The vertical singlet–triplet gap of sulfuryl chloride, by partitioning

Sulfuryl chloride, Cl₂O₂S, has the SMILES ClS(Cl)(=O)=O, whose order numbers its heavy atoms. The conformer taken has these (x, y, z) in Å and their images under x → −x and y → −y: Cl1 (0, 1.56, 1.04), S2 (0, 0, −0.23), O4 (1.25, 0, −0.92). Ĥ is the Coulomb Hamiltonian of 30 electrons (36 more are frozen) in 17 orbitals: 4b₁² 10a₁² 6b₂² 11a₁² 7b₂² 12a₁² 5b₁² 2a₂² 13a₁² 6b₁² 14a₁² 8b₂² 9b₂² 7b₁² 3a₂² of Hartree–Fock (RHF) in cc-pVDZ, and the lowest 2 of the 4 virtual combinations closest to the STO-3G space. Its rounded integrals define a finite-basis problem, not the continuum one. Energies are in mEh, with totals counted from E(RHF) = −1466.139 Eh. The Fock levels are 4b₁ −1421, 10a₁ −1212, 6b₂ −1169, 11a₁ −889 (26% on S2), 7b₂ −752 (38% on S2), 12a₁ −738, 5b₁ −707, 2a₂ −583, 13a₁ −573, 6b₁ −569, 14a₁ −546, 8b₂ −520, 9b₂ −503, 7b₁ −502, 3a₂ −502, 15a₁ 86 (38% on S2) and 10b₂ 190 (53% on S2). Percentages are uncertified weights of orbitals on atoms and, below, of vectors in excitations i → a of the RHF determinant (only the largest are listed). The active orbitals are then relaxed to minimize the mean energy of the two states below (CASSCF), and keep their names.

Bound G = E(triplet) − E(singlet) between the lowest states of each spin in these orbitals (labels in C₂v), from growing sets of perturbatively selected configurations. Bounds are rounded outwards. Widths are taken from the printed bounds; other table entries, intermediate steps and diagnostics use unrounded values.

As an exception, the bounds on G come from the printed bounds on the two energies. The Ritz bound U is rounded up.

Each set starts from the heaviest configuration in its spin's lowest state, as found by an untimed diagonalization. The kept configurations give a Ritz bound U, with residual r. Replacing Ĥ's block among the others by anything smaller gives a lower bound, as a small Schur complement. Two choices are a flat floor q, and a scaled diagonal U + κ(D − U), with D each configuration's mean energy. The best q and κ are found from that whole block, and proved by Cholesky factorizations. For small r, the scaled bound is usually about U − e₂/κ, where e₂ = Σr²/(D − U) is the second-order correction.

The singlet (1800 ¹A₁ states) starts from RHF's occupations. Its largest second-order terms are 3.93 (11a₁ 7b₂ → 15a₁ 10b₂), 3.02 (8b₂² → 15a₁²) and 2.69 (7b₂² → 10b₂²). With a residual norm of 223.98 and q = 237, the flat bound is 119.71 − √(117.29² + 223.98²) ≈ −133.2.
kept | ms | U | ‖r‖ | q | flat bound | e₂ | κ | scaled bound | state that limits κ
1 | 1400 | 2.5 | 224 | 237 | −133.2 | 43.8 | 0.50 | −74.1 | 20% 6b₁ 7b₁ → 15a₁²
8 | 1500 | −8.7 | 194 | 243 | −116.6 | 31.1 | 0.50 | −66.1 | 20% 6b₁ 7b₁ → 15a₁²
28 | 1500 | −24.7 | 137 | 249 | −84.8 | 14.0 | 0.51 | −51.9 | 20% 6b₁ 7b₁ → 15a₁²
110 | 1300 | −37.0 | 54.1 | 298 | −49.8 | 1.63 | 0.64 | −40.0 | 13% 9b₂ 7b₁² → 15a₁² 10b₂
318 | 1400 | −38.28 | 26.7 | 427 | −40.03 | 0.310 | 0.66 | −38.78 | 18% 5b₁² 6b₁ 7b₁ → 15a₁² 10b₂²
810 | 2600 | −38.560 | 8.49 | 439 | −38.732 | 0.0289 | 0.67 | −38.607 | 21% 5b₁² 6b₁ 7b₁ → 15a₁² 10b₂²
With 318 kept, the scaled bound is 0.19 under the uncertified −38.590, and the flat one 1.4.

The triplet (2304 ³B₂ states) starts from 9b₂ → 15a₁. Left outside is a state that is 91% 8b₂ → 15a₁, too low for a useful κ. With a residual norm of 235.75 and q = 194, the flat bound is 218.08 − √(24.08² + 235.75²) > −19.0.
kept | ms | U | ‖r‖ | q | flat bound | e₂ | κ | scaled bound | state that limits κ
1 | 1400 | 242.2 | 236 | 194 | −19.0 | – | – | – | 91% 8b₂ → 15a₁
8 | 2800 | 201.6 | 188 | 401 | 85.8 | 36.1 | 0.41 | 126.1 | 39% 7b₁ 3a₂ → 15a₁²
34 | 3100 | 186.3 | 144 | 401 | 105.0 | 17.8 | 0.43 | 146.2 | 37% 7b₁ 3a₂ → 15a₁²
129 | 2500 | 173.6 | 85.9 | 404 | 137.8 | 4.83 | 0.45 | 162.1 | 38% 7b₁ 3a₂ → 15a₁²
392 | 2700 | 169.3 | 35.1 | 497 | 164.7 | 0.710 | 0.57 | 167.9 | 39% 6b₁ 3a₂ → 15a₁²
1038 | 5200 | 168.526 | 7.68 | 826 | 168.428 | 0.0269 | 0.67 | 168.482 | 20% 5b₁² 7b₁ 3a₂ → 15a₁² 10b₂²
With 392 kept, the scaled bound is 0.60 under the uncertified 168.498, and the flat one 3.8. Plain U − e₂ is no bound: with 129 kept it gives 168.77, above that 168.498. Ignoring the signs outside the kept 392, as Gershgorin's discs do, would cut κ from 0.57 to −1.11.

Factorizations show that no other symmetry of either spin in this space falls below its bound. Row by row, with the better lower bound, G lies in [−21.5, 316.3], [134.8, 267.7], [170.9, 238.2], [199.1, 213.6], [206.18, 208.08] and [207.042, 207.133]. The last is [5.6338, 5.6364] eV, with a width of 0.044% of the uncertified |G| = 207.1 mEh. In this space the singlet is lower, as row 2 is the first to show.